Ground-state phase diagram of the hard-core lattice gas on the ruby lattice

The infinite ruby lattice has sites (−1,−1), (2,−1), (1,1), (3,1), (−1,2), (1,3), repeated with periods (5,0) and (0,5), with metric R² = x² + xy + y². Each site has an occupation n = 0 or 1, and H = Σ V nᵢnⱼ − Σ μ nᵢ, counting each pair once, with couplings labelled by symmetry class. No two particles may form a pair of class 1, 2, 3 or 4.

class | R² | example | pairs per site
1 | 3 | (2,−1) to (1,1) | 1
2 | 4 | (1,1) to (3,1) | 1
3 | 7 | (4,−1) to (1,1) | 1
4 | 9 | (−2,1) to (1,1) | 1
5 | 12 | (−1,−1) to (1,1) | 1/2
6 | 13 | (1,1) to (4,2) | 2

Bound the ground-state energy per site, E₀, for all real V₅, V₆ and μ.

With spatial averages θ = ⟨n⟩ and P = ⟨nᵢnⱼ⟩, the energy per site is E = −μθ + (1/2)V₅P₅ + 2V₆P₆. An inequality that holds in every state of a small cluster can be averaged over all the cluster's symmetry images. That makes it a linear constraint on these moments in any configuration, periodic or not. Below, a, b, c, … are the values on a cluster's sites, in order, and brackets give the classes of their pairs.

On the pair a (−1,−1), b (1,1) [in class 5], L₁ = ⟨a(1−b)⟩ = θ − P₅ ≥ 0.
On the triangle a (1,1), b (4,2), c (2,4) [bc excluded; ab, ac in class 6], the integer N = b+c−a has ⟨N⟩ = θ and ⟨N²⟩ = 3θ − 4P₆, so N(N−1) ≥ 0 gives L₂ = θ − 2P₆ ≥ 0.
On a (2,−1), b (4,−1), c (1,1), d (3,1), e (1,3) [ab, ac, ad, bc, bd, cd, ce, de excluded; ae, be in 6], N = a+b+c+d+e has ⟨N⟩ = 5θ and ⟨N²⟩ = 5θ + 4P₆, so (N−1)(N−2) ≥ 0 gives L₃ = 1 − 5θ + 2P₆ ≥ 0.
On the regular hexagon a (1,−2), b (−1,−1), c (2,−1), d (−2,1), e (1,1), f (−1,2) [ab, ac, ad, ae, bc, bd, bf, ce, cf, de, df, ef excluded; af, be, cd in 5], N = a+b+c+d+e+f has ⟨N⟩ = 6θ and ⟨N²⟩ = 6θ + 6P₅, so (N−1)(N−2) ≥ 0 gives L₄ = 1 − 6θ + 3P₅ ≥ 0.
On a (1,−2), b (2,−1), c (4,−1), d (1,1), e (3,1), f (−1,2), g (1,3), add these lines, whose means follow the arrows:
  −(b + c + d + e + g) → −5θ
  −af → −P₅
  ac + bg + cg + ef → 4P₆
Over 19 allowed states the least sum is −1, so L₅ = 1 − 5θ − P₅ + 4P₆ ≥ 0.
On a (1,−4), b (−1,−3), c (1,−2), d (−3,−1), e (−1,−1), f (2,−1), g (4,−1), k (−4,1), l (−2,1), m (1,1), o (3,1), p (−1,2), r (−4,3), s (1,3), t (−3,4), u (−1,4), add:
  −(c + d + e + f + k + l + m + p + r + s + t + u) → −12θ
  ad + cd + dr + er + fs + gs + kp + kt + lu + mt + ru + st → 12P₆
  cs + df − (bp + lo) → 0, in a further class 8, with R² = 25
  ku − ag → 0, in a further class 9, with R² = 27
Over 365 allowed states the least sum is −2, so L₆ = 1 − 6θ + 6P₆ ≥ 0.

These, with the obvious P₅ ≥ 0 and P₆ ≥ 0, enclose a polytope with 7 vertices. As E is linear, its least value at a vertex bounds E₀ from below.

vertex | k with Lₖ = 0 | θ | P₅ | P₆ | E
I | 4, 6 | 1/6 | 0 | 0 | −μ/6
II | 1, 2 | 0 | 0 | 0 | 0
III | 1, 5, 6 | 1/6 | 1/6 | 0 | (V₅ − 2μ)/12
IV | 2, 4 | 1/6 | 0 | 1/12 | (V₆ − μ)/6
V | 3, 4, 5, 6 | 2/9 | 1/9 | 1/18 | (V₅ + 2V₆ − 4μ)/18
VI | 1, 2, 3, 5 | 1/4 | 1/4 | 1/8 | (V₅ + 2V₆ − 2μ)/8
VII | 2, 3, 4 | 1/4 | 1/6 | 1/8 | (V₅ + 3V₆ − 3μ)/12

Periodic structures realize these:
I: particles only where y ≡ 2 mod 5 (6-site cell).
II: the empty lattice.
III: particles only where y ≡ 2, 8 mod 10 (12-site cell).
IV: particles only at (1,1), (2,4), with periods (5,0), (−5,10) (12-site cell).
V: particles only at (1,1), (8,1), (2,4), (1,8), with periods (5,5), (−5,10) (18-site cell).
VI: particles only at (4,−3), (−1,−1), (1,1), (6,3), (2,4), (−2,6), with periods (10,0), (0,10) (24-site cell).
VII: particles only at (4,−3), (−7,1), (1,1), (6,1), (2,4), (1,8), with periods (5,5), (10,−10) (24-site cell).

As all 7 are realized, the bound is always exact. A realized vertex is a ground state wherever no adjacent vertex (in brackets) is lower:
I: μ ≥ 0 (II), V₅ ≥ 0 (III), V₆ ≥ 0 (IV), V₅ + 2V₆ ≥ μ (V).
II: μ ≤ 0 (I), V₅ ≥ 2μ (III), V₆ ≥ μ (IV), V₅ + 2V₆ ≥ 2μ (VI).
III: V₅ ≤ 0 (I), 2μ ≥ V₅ (II), 4V₆ ≥ V₅ + 2μ (V), V₅ + 6V₆ ≥ 2μ (VI).
IV: V₆ ≤ 0 (I), μ ≥ V₆ (II), V₅ + V₆ ≥ μ (VII).
V: μ ≥ V₅ + 2V₆ (I), V₅ + 2μ ≥ 4V₆ (III), 5V₅ + 10V₆ ≥ 2μ (VI), V₅ + 5V₆ ≥ μ (VII).
VI: 2μ ≥ V₅ + 2V₆ (II), 2μ ≥ V₅ + 6V₆ (III), 2μ ≥ 5V₅ + 10V₆ (V), V₅ ≤ 0 (VII).
VII: μ ≥ V₅ + V₆ (IV), μ ≥ V₅ + 5V₆ (V), V₅ ≥ 0 (VI).

The last table starts from the box in which each moment has its own range, and admits the Lₖ by cluster size. It counts the region's vertices and those that a structure realizes. The searches whose results were kept took 0.2 s, with candidate clusters and inequalities already listed.

inequalities | vertices | realized | relative volume
none | 8 | 1 | 741
up to 2 sites | 6 | 1 | 370
up to 3 sites | 5 | 1 | 123
up to 5 sites | 5 | 2 | 1.39
up to 6 sites | 7 | 5 | 1.13
up to 7 sites | 8 | 7 | 1.03
up to 16 sites | 7 | 7 | 1.00